Quantum free energy of a crystal with the caesium chloride structure at T = 1/4

An infinite crystal has lattice vectors (2, 0, 0), (0, 2, 0) and (0, 0, 2), with A of mass 1 at (0, 0, 0) and B of mass 3 at (1, 1, 1). Each pair along a unit vector n has energy ½κ(n·(u − u′))² in its displacements, with κ = 3 at distance √3 and κ = 1 at distance 2. With ħ and Boltzmann's constant 1, bound W, the excess of the quantum over the classical free energy per mode.

Bounds are rounded outwards (lower ones down, upper ones up), and the gaps between them come from the printed numbers.

W is the mean of g = T ln(sinh y/y), y = 2√x, over the eigenvalues x = ω² of D, the matrix of force constants with each row divided by the mass of its site. As a sum of T ln(1 + x/ν²) over Matsubara frequencies ν, g(x) has derivatives of alternating sign. Since (a − b)² ≤ 2a² + 2b² for each spring, x is at most twice the highest ω² of one atom with the rest clamped, so x ≤ 20.

Site A has eight springs of 3 to mass 3 and six springs of 1 to mass 1, so its own block of D has eigenvalues 10, 10, 10 and it adds to tr D² 3×10² + 8×3 + 6×1 = 330.
Site B has eight springs of 3 to mass 1 and six springs of 1 to mass 3, so its own block of D has eigenvalues 10/3, 10/3, 10/3 and it adds to tr D² 3×(10/3)² + 8×3 + 6×1/9 = 58.

For k = 0, 1, …, the moments mₖ = ⟨xᵏ⟩ begin 1, 20/3, 194/3, 19304/27, 671294/81, 7969480/81, 288539116/243. The means of (20 − x)xᵏ begin 40/3, 206/3, 15616/27, 486946/81, 1818800/27, 189629684/243.

A Gauss, Radau or Lobatto rule replaces the spectrum by a few weighted nodes with the same moments up to order K, fixing none, one or both ends of x's range as nodes. The others are the roots of a polynomial that is orthogonal under the weight which vanishes at those ends. The rule integrates a Hermite interpolant of g, whose remainder has one sign, so rules with a node at 0 give lower bounds and the others upper bounds.
K = 1: Lobatto gives (2/3) g(0) + (1/3) g(20), so W ≥ 0.505.
   Gauss gives g(20/3), so W ≤ 0.708.
K = 2: Radau gives (91/291) g(0) + (200/291) g(97/10), so W ≥ 0.636.
   Radau gives (800/891) g(103/20) + (91/891) g(20) ≈ 0.524 + 0.155, so W ≤ 0.679.
K = 3: Lobatto gives 0.2590 g(0) + 0.7042 g(7808/927) + 0.03677 g(20) ≈ 0 + 0.5902 + 0.0557, so W ≥ 0.645.
   Gauss, from the roots of 819x² − 11496x + 23678, gives 0.5390 g(2.508) + 0.4610 g(11.53) ≈ 0.178 + 0.482, so W ≤ 0.660.
K = 4: Radau, from the roots of 106551x² − 1643214x + 4512173, gives 0.099223 g(0) + 0.48413 g(3.5744) + 0.41665 g(11.847) ≈ 0 + 0.2127 + 0.4439, so W ≥ 0.6566.
   Radau, from the roots of 546111x² − 7370364x + 14268293, gives 0.5145 g(2.342) + 0.48025 g(11.154) + 0.005248 g(20) ≈ 0.1604 + 0.4907 + 0.0080, so W ≤ 0.6591.

Gaps are relative to the last row's midpoint, W ≈ 0.658, and some odd K are skipped.
K | W ≥ | W ≤ | gap/W
5 | 0.6574 | 0.6585 | 0.17%
6 | 0.65812 | 0.65838 | 0.040%
7 | 0.658160 | 0.658254 | 0.014%
8 | 0.658205 | 0.658241 | 0.0055%
10 | 0.6582246 | 0.6582291 | 0.00068%
12 | 0.65822601 | 0.65822680 | 0.00012%
These rules and 12 exact moments took 0.6 s. The Wigner–Kirkwood series begins 10/9 − 194/135 + 308864/76545 − 5370352/382725 ≈ −10.32, with growing terms. At K = 8, knowing only x ≤ 40 gives W ≤ 0.658247, and having no ceiling W ≤ 0.658254, which multiply the gap by 1.2 and 1.4.

Doubling the mass of every B changes the moments to 1, 35/6, 677/12, 65317/108, 8646515/1296, …, and K = 12 then gives 0.57506277 ≤ W′ ≤ 0.57506310. The reduced isotopic partition-function ratio r per B has ln r = 6(W − W′)/T, so 1.995909 ≤ ln r ≤ 1.995937, where Bigeleisen and Mayer's first-order formula gives 3.33.